Is there a gap in a qutrit chain with the moves 02 ↔ 10 and 12 ↔ 20?

Each site of an infinite chain has the states |0⟩, |1⟩, |2⟩, and H = Σhᵢ, where hᵢ acts on 2 consecutive sites as P₁ + P₂, with orthogonal projectors on
P₁: 2|02⟩ − |10⟩
P₂: 3|12⟩ − 2|20⟩
Bound Δ, the infimum of the positive spectrum over all finite defects and domain walls between zero-energy states.

All bounds are rounded outwards (lower ones down, upper ones up). The percentage width comes from the printed bounds, as does the percentage after “at least”, which is rounded down.

Up to period 3, the repeating patterns on which no term acts are 0, 1 and 2.

Upper bounds. H maps a finite defect in such patterns only to other shapes and positions of it, and any positive level among these is at least Δ (z is the Bloch phase per step, tried at ±1). A search of hundreds of defects for low levels gave these examples:
- …000 2 111… and …000 10 111… form a closed class, which stays in place. On it 5H = [[4,−2], [−2,1]]. Here there is 1 zero mode, and the next level is 1.
- …111 0 222… only hops, in steps of 1. On it 5H = 5 − 2z − 2z⁻¹. At z = 1 this is 1/5.
- …111 2 000… only hops, in steps of 1. On it 13H = 13 − 6z − 6z⁻¹. At z = 1 this is 1/13.

On 3 sites, h₁+h₂ splits the strings on which it acts into connected classes:
002 010 (and 3 more with this spectrum): [[4,−2], [−2,1]]/5, eigenvalues 0, 1
012 020 100 (and 1 more with this spectrum): [[45,−30,0], [−30,72,−26], [0,−26,13]]/65, characteristic polynomial x(65x² − 130x + 49), eigenvalues 0, (65 − 4√65)/65, (65 + 4√65)/65
022 102 110: [[4,−2,0], [−2,5,−2], [0,−2,1]]/5, eigenvalues 0, 3/5, 7/5
112 120 200: [[9,−6,0], [−6,13,−6], [0,−6,4]]/13, eigenvalues 0, 7/13, 19/13

On 4 sites, h₁+h₂+h₃ has these lowest classes:
0112 0120 0200 1000: [[45,−30,0,0], [−30,65,−30,0], [0,−30,72,−26], [0,0,−26,13]]/65, characteristic polynomial x(x − 1)(845x² − 1690x + 457), eigenvalues 0, (65 − 2√485)/65, 1, (65 + 2√485)/65
1112 1120 1200 2000: [[9,−6,0,0], [−6,13,−6,0], [0,−6,13,−6], [0,0,−6,4]]/13, characteristic polynomial x(x − 1)(169x² − 338x + 97), eigenvalues 0, (13 − 6√2)/13, 1, (13 + 6√2)/13
1222 2022 2102 2110: [[45,−30,0,0], [−30,72,−26,0], [0,−26,65,−26], [0,0,−26,13]]/65, characteristic polynomial x(x − 1)(325x² − 650x + 193), eigenvalues 0, (65 − 2√429)/65, 1, (65 + 2√429)/65

A short certificate, checked exactly, is M = 0.35{h₁,h₂} + 0.65{h₂,h₃} + {h₁,h₃} + ΣᵢΣ_P aᵢ(P) Pᵢ ≥ 0, where h = ΣP:
projector | a₁, a₂, a₃ | 1 − Σa
P₁ | 0.2, 0.45, 0.28 | 0.07
P₂ | 0.15, 0.45, 0.33 | 0.07
The anticommutators have total weight 1 at each distance up to 2, as in H², and farther terms commute and have products ≥ 0. So the translates of M add up to at most H² − 0.07H, and Δ ≥ 0.07.

Lower bounds. Let εₘ be the least nonzero level of m consecutive terms with open ends. Terms more than 1 apart commute, so their products are ≥ 0, and ‖h‖ ≤ 1. Squaring the block and adding its translates, as Knabe did, then gives Δ ≥ (mεₘ − 1)/(m − 1). Gosset and Mozgunov's weights j(m + 1 − j) on the terms give (75/77)(ε₈ − 1/15) at m = 8. More flexibly, a semidefinite program makes Σᵢⱼhᵢhⱼ/(m − |i − j|) − γΣhᵢ/m + Y⊗1 − 1⊗Y ≥ 0 on the block, where Y acts on the excited states of m − 1 terms, within each class of strings that they connect. Over all translates Y cancels and only distant products are missing, so H² ≥ γH and Δ ≥ γ.
m | largest matrix | εₘ ≥ | in the class of | Knabe | Gosset–Mozgunov | unknowns in Y | γ | seconds
2 | 3 | 0.5038 | 012 | 0.0076 | 0.0076 | 2 | 0.00772 | 0.04
3 | 5 | 0.3223 | 0112 | none | 0.0309 | 16 | 0.0769230 | 0.1
4 | 8 | 0.2370 | 01112 | none | 0.0440 | – | not run | 0.06
5 | 13 | 0.1898 | 011112 | none | 0.0513 | – | not run | 0.2
6 | 21 | 0.1610 | 0111112 | none | 0.0558 | – | not run | 0.4
7 | 34 | 0.1419 | 01111112 | none | 0.0585 | – | not run | 0.8
8 | 55 | 0.1287 | 011111112 | 0.00422 | 0.0604 | – | not run | 2

What mattered at m = 3. Each version of that inequality is limited by a worst block state (uncertified), whose products at distance 0, 1, … add up to about the best γ, in units of its energy. With Y = 0 it has 27, 50, 23% of its energy on successive terms, whereas Y forces equal shares.
version | % of its energy in the leading parts of h | products by distance | γ
Y = 0 | P₂: 73, P₁: 27 | 1.000, −1.016, ≈0 | none
no products beyond distance 1 | P₁: 50, P₂: 50 | 1.0000, −0.9923 | 0.00772
full | P₂: 100 | 1.0000, −0.9231, ≈0 | 0.0769230

So 0.0769230 ≤ Δ ≤ 1/13, a width of under 0.001% of the upper bound. The level ε₈ exceeds Δ by at least 67%.